Ising model on the stuffed kagome lattice, with J₁, J₁′ and Y

The infinite stuffed kagome lattice consists of the integer points (x, y), of type A where x and y are both even and B elsewhere, with metric R² = x² + xy + y². Each site has a spin σ = ±1, and H = Σ J σᵢσⱼ + Σ Y σᵢσⱼσₖσₗ, counting each pair once, with couplings labelled by symmetry class. Y acts on every image of the rhombus (0,0), (1,0), (−1,1), (0,1) (3/2 per site).

class | R² | example | pairs per site
1 | 1 | (0,0) to (1,0), A–B | 3/2
1′ | 1 | (1,0) to (0,1), B–B | 3/2

Bound the ground-state energy per site, E₀, for (J₁, J₁′, Y) = (−6, 4, −1), (3, 3, 1), (−3, 1, 1) and (4, 1, −1).

With spatial averages C = ⟨σᵢσⱼ⟩ and U = ⟨σᵢσⱼσₖσₗ⟩, the energy per site is E = (3/2)J₁C₁ + (3/2)J₁′C₁′ + (3/2)YU. An inequality that holds in every state of a small cluster can be averaged over all the cluster's symmetry images. That makes it a linear constraint on these moments in any configuration, periodic or not. Below, a, b, c, … are the values on a cluster's sites, in order, and brackets give the classes of their pairs. Each step adds a constraint that the last optimum violates, and minimizes E again. The steps were picked from a wider search, with the final certificate known.

For (−6, 4, −1), E = −9C₁ + 6C₁′ − (3/2)U. Term by term, E ≥ −33/2 at the moments (C₁, C₁′, U) = (1, −1, 1).
On the equilateral triangle a (0,0), b (1,0), c (0,1) [ab, ac in class 1; bc in 1′], ⟨(b+c−a)²⟩ = 3 − 4C₁ + 2C₁′ ≥ 1, as the sum is odd, so L₁ = 1 − 2C₁ + C₁′ ≥ 0. It was −2 at the last optimum; now linear programming gives E ≥ −15/2 at (0, −1, 1).
On the equilateral triangle a (1,0), b (0,1), c (1,1) [all pairs in class 1′], (a+b+c)² ≥ 1 gives L₂ = 1 + 3C₁′ ≥ 0. It was −2; now E ≥ −13/2 at (1/3, −1/3, 1).
On the rhombus a (0,0), b (1,0), c (−1,1), d (0,1), add these lines, whose means follow the arrows:
  −(ab + ac) → −2C₁
  bd + cd → 2C₁′
  −2abcd → −2U
Over 2⁴ states the least sum is −2, so L₃ = 1 − C₁ + C₁′ − U ≥ 0. It was −2/3; now E ≥ −11/2 at (1/3, −1/3, 1/3).
The certificate is E + 11/2 = (15/4)L₁ + (1/4)L₂ + (3/2)L₃, in which no term is negative. From above, a search of periodic cells suggests σ = +1 only at (0,1), (3,1), (1,2), with periods (2,2), (−2,4) (12-site √3×√3 cell). Per cell 6 of 18 and 12 of 18 pairs are antiparallel, which matches the optimum, so E₀ = −11/2.
Relative to the ordering energy (a uniformly random configuration’s energy minus this one’s), 11/2, the gap went 200%, 36%, 18%, 0, and dropping one constraint reopens it to 91% (L₁), 9.1% (L₂) or 18% (L₃). For general couplings the multipliers are (3Y − 3J₁)/4 on L₁, (J₁ + 2J₁′ + Y)/4 on L₂ and −3Y/2 on L₃. Varying J₁′ alone, the proof holds for J₁′ ≥ 7/2. Below 7/2 the structure is beaten by σ = +1 everywhere, with moments (1, 1, 1).

For (3, 3, 1), E = (9/2)C₁ + (9/2)C₁′ + (3/2)U. With L₁ to L₃, E ≥ −15/2 at (−1, −1/3, −1).
On the sites of L₁, (a+b+c)² ≥ 1 gives L₄ = 1 + 2C₁ + C₁′ ≥ 0. It was −4/3; now E ≥ −9/2 at (−1/3, −1/3, −1).
On the sites of L₃, add:
  ab + ac → 2C₁
  bd + cd → 2C₁′
  2abcd → 2U
Over 2⁴ states the least sum is −2, so L₅ = 1 + C₁ + C₁′ + U ≥ 0. It was −2/3; now E ≥ −7/2 at (−1/3, −1/3, −1/3).
The certificate is E + 7/2 = (1/2)L₂ + (3/2)L₄ + (3/2)L₅. Take σ = +1 only where x − y ≡ 0 mod 3 (12-site √3×√3 cell). Per cell 12 of 18 and 12 of 18 pairs are antiparallel, which matches the optimum, so E₀ = −7/2.
Relative to the ordering energy, 7/2, the gap went 114%, 29%, 0, and dropping one constraint reopens it to 29% (L₂), 57% (L₄) or 29% (L₅). In this structure (0,2) and (0,4) and their periodic copies can each change at no cost, and no two share a term, so the residual entropy is at least (1/6) ln 2 per site.

For (−3, 1, 1), E = −(9/2)C₁ + (3/2)C₁′ + (3/2)U. With L₁ to L₅, E ≥ −9/2 at (1, 1, −1).
On the sites of L₃, add:
  −(ab + ac) → −2C₁
  −(bd + cd) → −2C₁′
  2abcd → 2U
Over 2⁴ states the least sum is −2, so L₆ = 1 − C₁ − C₁′ + U ≥ 0. It was −2; now E ≥ −7/2 at (1/3, −1/3, −1).
The certificate is E + 7/2 = 2L₁ + (1/2)L₆ + (1 + U). Take σ = −1 only at (0,1), with periods (2,0), (0,2) (4-site cell). Per cell 2 of 6 and 4 of 6 pairs are antiparallel, which matches the optimum, so E₀ = −7/2.
Relative to the ordering energy, 7/2, the gap went 29%, 0, and dropping one constraint reopens it to 57% (L₁) or 29% (L₆). As C₁ = 1/3 − (1/3)L₁ − (1/3)L₆ + (1/3)(1 + U), any configuration within ε of E₀ has 1/3 − (2/3)ε ≤ C₁ ≤ 1/3 + (1/3)ε.

For (4, 1, −1), E = 6C₁ + (3/2)C₁′ − (3/2)U. With L₁ to L₆, E ≥ −6 at (−1, 1, 1).
On the sites of L₃, add:
  ab + ac → 2C₁
  −(bd + cd) → −2C₁′
  −2abcd → −2U
Over 2⁴ states the least sum is −2, so L₇ = 1 + C₁ − C₁′ − U ≥ 0. It was −2; now E ≥ −4 at (−1/3, −1/3, 1).
The certificate is E + 4 = (5/2)L₄ + L₇ + (1/2)(1 − U). Take σ = −1 only where y ≡ 0 mod 2 (4-site cell). Per cell 4 of 6 and 4 of 6 pairs are antiparallel, which matches the optimum, so E₀ = −4.
Relative to the ordering energy, 4, the gap went 50%, 0, and dropping one constraint reopens it to 75% (L₄) or 50% (L₇). For general couplings the multipliers are (J₁ + J₁′)/2 on L₄, (J₁ − 2J₁′)/2 on L₇ and (2J₁′ − J₁ − 3Y)/2 on (1 − U). Varying Y alone, the proof holds for Y ≤ −2/3. Above −2/3 the structure is beaten by σ = +1 on type A and σ = −1 on type B, with moments (−1, 1, −1).

The searches whose results were kept took 0.6 s.